Effective mass along ∇x from the ground state's density, in a face-centred cubic lattice with space group Fm3̄m

In the infinite continuum, H = −∇² + (∇²√ρ)/√ρ has ground state √ρ, where

ρ = 1 + 0.7 C₁ − 0.25 C₂ − 0.25 C₃
C₁ = cos x cos y cos z
C₂ = cos 2x + cos 2y + cos 2z
C₃ = cos 3x cos y cos z + cyclic

For small k along ∇x the lowest band is φ|k|². Bound φ = m/m*, which is also a mean-field condensate's superfluid fraction at this density. “+ cyclic” adds the two images, under x → y → z → x, of all the terms before it in its sum.

Bounds are rounded outwards (lower ones down, upper ones up). Percentages come from the printed numbers.

For periodic u, the state √ρ exp(iκ(x + u)) has energy κ²J, where J = ⟨ρ|∇(x + u)|²⟩ is a mean over the cell. The best u is exact to order κ², so φ = min J. Subdividing the cell proves 0.15 ≤ ρ ≤ 1.76, so φ ≥ 0.15. By Cauchy–Schwarz, any conserved current also gives a lower bound. A uniform one gives φ ≥ 1/⟨1/ρ⟩ ≥ 0.68, and straight streamlines (Leggett) the mean of each line's harmonic mean, φ ≥ 0.82. At fixed x, ρ averages to 1 − 0.25 cos 2x, so the best u(x) gives the harmonic mean of that, φ ≤ 0.969.

Any u has a residual r = ∇·ρ∇(x + u), and correcting it would lower J by exactly ⟨r (−∇·ρ∇)⁻¹ r⟩. Replacing ρ there by its extremes puts the minimum between J − R/0.15 and J − R/1.76, where R = ⟨r (−∇²)⁻¹ r⟩. These 23 waves are needed, with −∇²f = tf:

wave | t | mean square
f₁ = sin x cos y cos z | 3 | 1/8
f₂ = sin 2x | 4 | 1/2
f₃ = sin 3x cos y cos z | 11 | 1/8
f₄ = sin x cos 3y cos z + sin x cos y cos 3z | 11 | 1/4
f₅ = sin 2x cos 2y + sin 2x cos 2z | 8 | 1/2
f₆ = sin 2x cos 2y cos 2z | 12 | 1/8
f₇ = sin 4x | 16 | 1/2
f₈ = sin 3x cos 3y cos z + sin 3x cos y cos 3z | 19 | 1/4
f₉ = sin x cos 3y cos 3z | 19 | 1/8
f₁₀ = sin 4x cos 2y + sin 4x cos 2z | 20 | 1/2
f₁₁ = sin 2x cos 4y + sin 2x cos 4z | 20 | 1/2
f₁₂ = sin 4x cos 2y cos 2z | 24 | 1/8
f₁₃ = sin 2x cos 4y cos 2z + sin 2x cos 2y cos 4z | 24 | 1/4
f₁₄ = sin 5x cos y cos z | 27 | 1/8
f₁₅ = sin x cos 5y cos z + sin x cos y cos 5z | 27 | 1/4
f₁₆ = sin 4x cos 4y + sin 4x cos 4z | 32 | 1/2
f₁₇ = sin 6x | 36 | 1/2
f₁₈ = sin 4x cos 4y cos 2z + sin 4x cos 2y cos 4z | 36 | 1/4
f₁₉ = sin 2x cos 4y cos 4z | 36 | 1/8
f₂₀ = sin 6x cos 2y + sin 6x cos 2z | 40 | 1/2
f₂₁ = sin 2x cos 6y + sin 2x cos 6z | 40 | 1/2
f₂₂ = sin 6x cos 2y cos 2z | 44 | 1/8
f₂₃ = sin 2x cos 6y cos 2z + sin 2x cos 2y cos 6z | 44 | 1/4

∇x·∇C₁ = −f₁, ∇x·∇C₂ = −2 f₂ and ∇x·∇C₃ = −3 f₃ − f₄. So u = 0 has r = −0.7 f₁ + 0.5 f₂ + 0.75 f₃ + 0.25 f₄ and R = 0.7²×(1/8)/3 + 0.5²×(1/2)/4 + 0.75²×(1/8)/11 + 0.25²×(1/4)/11 ≈ 0.05948, giving 0.603 ≤ φ ≤ 0.967, which gains nothing from below. Next vary u in f₁, f₂, f₃ and f₄.

−∇·(C₁∇f₁) = (1/4) f₂ + (1/2) f₅ + (3/4) f₆
−∇·(C₂∇f₁) = (1/2) f₁ + (5/2) f₃ + (5/2) f₄
−∇·(C₃∇f₁) = (1/4) f₂ + (1/4) f₆ + (1/2) f₇ + (3/4) f₁₀ + (3/4) f₁₁ + f₁₂ + f₁₃
−∇·(C₁∇f₂) = f₁ + 3 f₃
−∇·(C₂∇f₂) = 4 f₅ + 4 f₇
−∇·(C₃∇f₂) = f₁ + f₄ + 3 f₈ + 5 f₁₄
−∇·(C₁∇f₃) = (3/4) f₂ + f₅ + (5/4) f₆ + (3/2) f₇ + (7/4) f₁₀ + 2 f₁₂
−∇·(C₂∇f₃) = (5/2) f₁ + 9 f₃ + (13/2) f₈ + (17/2) f₁₄
−∇·(C₃∇f₃) = (1/2) f₅ + (3/2) f₆ + (5/4) f₁₀ + (5/4) f₁₁ + 3 f₁₂ + (3/2) f₁₃ + 2 f₁₆ + (9/4) f₁₇ + (9/4) f₁₈ + (5/2) f₂₀ + (11/4) f₂₂
−∇·(C₁∇f₄) = f₅ + (5/2) f₆ + (7/4) f₁₁ + 2 f₁₃
−∇·(C₂∇f₄) = 5 f₁ + (13/2) f₈ + 13 f₉ + (17/2) f₁₅
−∇·(C₃∇f₄) = (1/2) f₂ + (5/4) f₁₀ − (5/4) f₁₁ + 3 f₁₂ + (3/2) f₁₃ + 2 f₁₆ + (9/4) f₁₈ + (9/2) f₁₉ + (5/2) f₂₁ + (11/4) f₂₃

With coefficients c₁, c₂, c₃ and c₄, J = 1 + 0.175 c₁ − 0.5 c₂ − 0.1875 c₃ − 0.125 c₄ + 0.359375 c₁² + 0.1125 c₁c₂ − 0.15625 c₁c₃ − 0.3125 c₁c₄ + 2 c₂² + 0.525 c₂c₃ − 0.125 c₂c₄ + 1.09375 c₃² + 2.75 c₄². Near its minimum, u = −0.25 f₁ + 0.13 f₂ + 0.04 f₃ + 0.01 f₄ has J ≈ 0.9420 and
r = −0.00225 f₁ − 0.011625 f₂ − 0.02925 f₃ + 0.01625 f₄ + 0.1875 f₅ + 0.078125 f₆ + 0.05675 f₇ + 0.17875 f₈ + 0.0325 f₉ − 0.08025 f₁₀ − 0.04975 f₁₁ − 0.081 f₁₂ − 0.05775 f₁₃ + 0.2475 f₁₄ + 0.02125 f₁₅ + 0.025 f₁₆ + 0.0225 f₁₇ + 0.028125 f₁₈ + 0.01125 f₁₉ + 0.025 f₂₀ + 0.00625 f₂₁ + 0.0275 f₂₂ + 0.006875 f₂₃.
Then R ≈ 0.00343 (its largest parts being 64% from f₅, 12% from f₈ and 8.3% from f₁₄), so 0.919 ≤ φ ≤ 0.941. The best u has the symmetry of ∇x·∇ρ, and all such waves up to a cutoff give:

symmetrized waves in u | J ≤ | φ ≥ | φ ≤ | width/(1 − φ) | time
5 with t ≤ 11 | 0.9396 | 0.9311 | 0.9389 | 13% | 5 ms
11 with t ≤ 20 | 0.9388 | 0.9358 | 0.9386 | 4.5% | 14 ms
25 with t ≤ 40 | 0.93795 | 0.93746 | 0.93791 | 0.72% | 4 ms
58 with t ≤ 75 | 0.937860 | 0.937791 | 0.937854 | 0.10% | 2 ms
131 with t ≤ 136 | 0.9378372 | 0.9378338 | 0.9378369 | 0.0050% | 26 ms
292 with t ≤ 243 | 0.93783603 | 0.93783587 | 0.93783601 | 0.00023% | 37 ms

So 1.06628449 ≤ m*/m ≤ 1.06628466. Second order in ρ − 1 gives 1 − 0.05948, which is provably too high, by about 4.3% of 1 − φ.

Changing the modulation gives:

ρ | second order | certified φ
1 + 0.35 C₁ − 0.125 C₂ − 0.125 C₃ | 0.9851 | [0.9852, 0.9853]
1 − 0.35 C₁ + 0.125 C₂ + 0.125 C₃ | 0.9851 | [0.9844, 0.9845]
1 + 0.7 C₁ − 0.25 C₃ | 0.9718 | [0.9707, 0.9708]